Proving the ground-state spin of a ligand-bridged pair of ions of spin 1/2 and 1, with an extra electron as the hopping varies

The cluster has four orbitals and six electrons, with model parameters in eV:
- ion A: orbital d₁ at ε = −3; U = 6
- ligand L: orbital p at ε = −4; U = 4
- ion B: orbitals d₁ and d₂ at ε = −7; U = 6, J = 1
Each atom has Σ εᵢnᵢ + U Σ nᵢ↑nᵢ↓, plus Kanamori's (U − 5J/2)nᵢnⱼ − 2J Sᵢ·Sⱼ + J(c†ᵢ↑c†ᵢ↓cⱼ↓cⱼ↑ + h.c.) for each pair of its orbitals. The hopping −t Σσ (c†ᵢσ cⱼσ + h.c.) has t = 0.6 for A(d₁)–L(p) and B(d₁)–L(p).

Let H(λ) be this Hamiltonian with every hopping multiplied by λ. E(S) is the finite model's lowest energy with six electrons and total spin S. Which spin is lowest at each point of 1.2 ≤ λ ≤ 2.4?

Lower bounds are rounded down, intervals where the spin is proved are rounded inwards, and those that contain a crossing outwards. Percentages come from the printed intervals.

Values on a grid prove nothing in between, but each E is a minimum of functions linear in λ, and so is concave. It therefore lies above the chord through any two lower bounds, between their points, and below the straight line ⟨H(λ)⟩ of any one trial state, whose slope is that state's hopping energy per unit λ. The lower bounds below come from verified Cholesky factorizations (the numbers of multiplets are 10 for S = 0 and six for S = 1; 0.04 s in all), and the lines from the lowest state at each point, rounded upwards.

λ | E(0) ≥ | line above E(0) | E(1) ≥ | line above E(1)
1.2 | −15.2723 | −14.707 − 0.471λ | −15.3130 | −14.741 − 0.4765λ
1.8 | −15.6333 | −14.3192 − 0.73λ | −15.6408 | −14.551 − 0.6053λ
1.85 | −15.6703 | −14.2818 − 0.7504λ | −15.6713 | −14.5362 − 0.6134λ
2.4 | −16.1405 | −13.8579 − 0.951λ | −16.0293 | −14.3895 − 0.6832λ

The lines above E(1) from λ = 1.2 and 1.8 meet at λ ≈ 1.4752, at a height of −15.4439. The rival chord, under E(0), is at −15.4379 there and clears both ends too, so S = 1 on that whole interval. The points were chosen one at a time, each near the middle of a long stretch that was still open. Using every interval's chords and the lines from its two ends, they decide this much:

point added | proved | share of the range left open
1.2 and 2.4 | S = 1 on (1.2, 1.36); S = 0 on (2.09, 2.4) | 61%
1.8 | S = 1 on (1.2, 1.83); S = 0 on (1.9, 2.4) | 5.8%
1.85 | S = 1 on (1.2, 1.852); S = 0 on (1.863, 2.4) | 0.92%

The triplet and the singlet cross somewhere in 1.852 ≤ λ ≤ 1.863. At λ = 1.85 their lines' slopes are −0.6134 and −0.7504, so raising λ favours the singlet.